Error bounds on the local spin of B in AlB⁺

AlB⁺ has a bond of 2.79 Å, with z pointing from Al to B. Ĥ is the Coulomb Hamiltonian of 5 electrons (12 more are frozen) in 8 orbitals: 5σ² 6σ² 7σ¹ of Hartree–Fock (ROHF) in cc-pVTZ, and the 5 virtual combinations closest to the STO-3G space. Its rounded integrals define a finite-basis problem, not the continuum one. Energies are in mEh, with totals counted from E(ROHF) = −266.221 Eh. The spin-averaged Fock levels are 5σ −742 (81% on B), 6σ −593 (84% on Al), 7σ −321 (86% on B), 2π −58 (92% on B), 3π 25 (92% on Al) and 8σ 84 (83% on Al). Percentages are uncertified weights of orbitals on atoms and, below, of vectors in excitations i → a of the ROHF determinant (only the largest are listed).

ψ is the lowest of 264 ²A₁ states (in C₂v), and A is the local spin of B, S² of the electrons in its valence atomic orbitals. Operators are projected on these states. Atomic orbitals are the valence STO-3G functions, projected on the active orbitals and Löwdin-orthogonalized. Enclose ⟨A⟩ in ψ from the means E, a and standard deviations σ, Δ of Ĥ, A in trial states φ: Ritz vectors in the Hartree–Fock determinant's Krylov spaces. A sharp floor under the second level may be used. Bounds are rounded outwards. Widths are taken from the printed bounds; other table entries, intermediate steps and diagnostics use unrounded values.

As an exception, ratios quoted in the text come from the printed numbers. Bounds on sin θ are rounded up, and the worst-case cos θ down.

On the ²A₁ states, verified factorizations give A₋ = 0 ≤ A ≤ A₊ = 3.75. The determinant's Δ² = 0.425² is 38% 5σ → 8σ, 35% 7σ → 8σ and 8.4% 6σ → 7σ, and its σ² = 208² is 27% 5σ² → 2π², 23% 6σ² → 3π² and 8.5% 5σ 6σ → 2π 3π. The second ²A₁ level (61% 6σ → 7σ), rounded down, is β = 117. A verified Cholesky factorization of Ĥ − β plus a rank-one term proves that only ψ lies below it (this step needs the whole matrix, and is not timed below).

Write ψ = φ cos θ + χ sin θ, with χ ⊥ φ. Any admixture of levels above β adds to the spread of φ's energy, so (Temple, Eckart) tan θ ≤ σ/(β − E), which for Krylov 2 is 69.56/(117 + 56.0): at worst, sin θ = 0.374 and cos θ = 0.9274. If B ⪰ 0 has mean b in φ, Cauchy–Schwarz gives ⟨B⟩ ≥ ⟨ψ|B|φ⟩²/b ≥ (b cos θ − Δ sin θ)²/b for a positive bracket (Weinhold). Here a = 0.706 and Δ = 0.4281. For B = A the bracket is 0.706×0.9274 − 0.4281×0.374 = 0.495, so ⟨A⟩ ≥ 0.495²/0.706 ≈ 0.34. For B = 3.75 − A the bracket is 3.044×0.9274 − 0.4281×0.374 = 2.663, so ⟨A⟩ ≤ 3.75 − 2.663²/3.044 ≈ 1.5.

The same steps for each trial state, with the milliseconds taken to find it, give:
φ | dimension | ms | E | σ | a | Δ | sin θ ≤ | lower | upper
ROHF | 1 | <0.1 | 0.0 | 208 | 0.712 | 0.425 | 0.872 | A₋ | 3.34
Krylov 2 | 2 | 0.3 | −56.0 | 69.6 | 0.706 | 0.428 | 0.374 | 0.34 | 1.42
Krylov 4 | 4 | 0.5 | −60.8 | 18.5 | 0.687 | 0.411 | 0.104 | 0.59 | 0.81
Krylov 6 | 6 | 0.6 | −61.4 | 9.76 | 0.670 | 0.404 | 0.0547 | 0.624 | 0.723
Krylov 8 | 8 | 0.8 | −61.5 | 3.88 | 0.665 | 0.403 | 0.0218 | 0.647 | 0.684
Krylov 12 | 12 | 1 | −61.5 | 0.370 | 0.6648 | 0.403 | 0.00208 | 0.6631 | 0.6666
Krylov 16 | 16 | 1 | −61.5 | 0.0374 | 0.66497 | 0.403 | 0.000210 | 0.66480 | 0.66514

The ROHF value, 0.711621, is first excluded by Krylov 8, and Krylov 16 proves that correlation in this space lowers ⟨A⟩ by 0.04648 to 0.04683. The width at Krylov 16 is 0.73% of 0.0466, the distance from ROHF's 0.7116 to the uncertified true 0.6650.

Diagonalization (uncertified) gives E₀ = −61.47 and ⟨A⟩ = 0.664977, and locates the slack. For some of the trial states, the table compares the bound on sin θ that an exact E₀ would allow with the true value, and then shows what the error χ is made of and how much it changes ⟨A⟩:
φ | E − E₀ | Eckart's √((E − E₀)/(β − E₀)) | true sin θ | χ | unsigned cosine of χ and (A − a)φ | linear term, sin 2θ ⟨χ, Aφ⟩ | ⟨A⟩ − a
Krylov 2 | 5.5 | 0.18 | 0.11 | 52% singles | 0.45 | −0.042 | −0.042
Krylov 4 | 0.70 | 0.063 | 0.056 | 87% singles | 0.48 | −0.022 | −0.022
Krylov 6 | 0.12 | 0.026 | 0.019 | 83% singles | 0.31 | −0.0046 | −0.0047
Krylov 8 | 0.014 | 0.0089 | 0.0056 | 55% singles | 0.060 | 0.00027 | 0.00027
Krylov 12 | 0.00018 | 0.0011 | 0.00066 | 80% singles | 0.29 | 0.00016 | 0.00016

At Krylov 4, the bound on sin θ is 1.9 times the truth: it allows for an error only 178 above E₀, while the root-mean-square excitation is 332.

With Krylov 16's sin θ ≤ 0.000210, other observables are bounded too:
observable | range | ROHF | a | Δ | lower | upper
Al–B spin correlation, the scalar product of the valence spins on the two atoms | [−2.5, 0] | −0.0655 | −0.06041 | 0.238 | −0.06051 | −0.06030
valence population of Al, the number of electrons in its atomic orbitals | [0, 5] | 2.2047 | 2.20628 | 0.441 | 2.20609 | 2.20647

Varying Al–B, with new orbitals, Krylov 16 gives:
Al–B | β − E | σ | sin θ ≤ | range | a | Δ | lower | upper
2.40 Å | 160 | 0.0478 | 0.000300 | [0, 3.75] | 0.67836 | 0.494 | 0.67806 | 0.67866
2.79 Å | 178 | 0.0374 | 0.000210 | [0, 3.75] | 0.66497 | 0.403 | 0.66480 | 0.66514
3.30 Å | 203 | 0.0260 | 0.000129 | [0, 3.75] | 0.68229 | 0.292 | 0.68221 | 0.68237
3.80 Å | 225 | 0.0157 | 7.02×10⁻⁵ | [0, 3.75] | 0.710759 | 0.202 | 0.710730 | 0.710788
4.50 Å | 248 | 0.00431 | 1.74×10⁻⁵ | [0, 3.75] | 0.7373389 | 0.108 | 0.7373351 | 0.7373427

So ⟨A⟩ is lower at 2.79 Å than at any other value shown.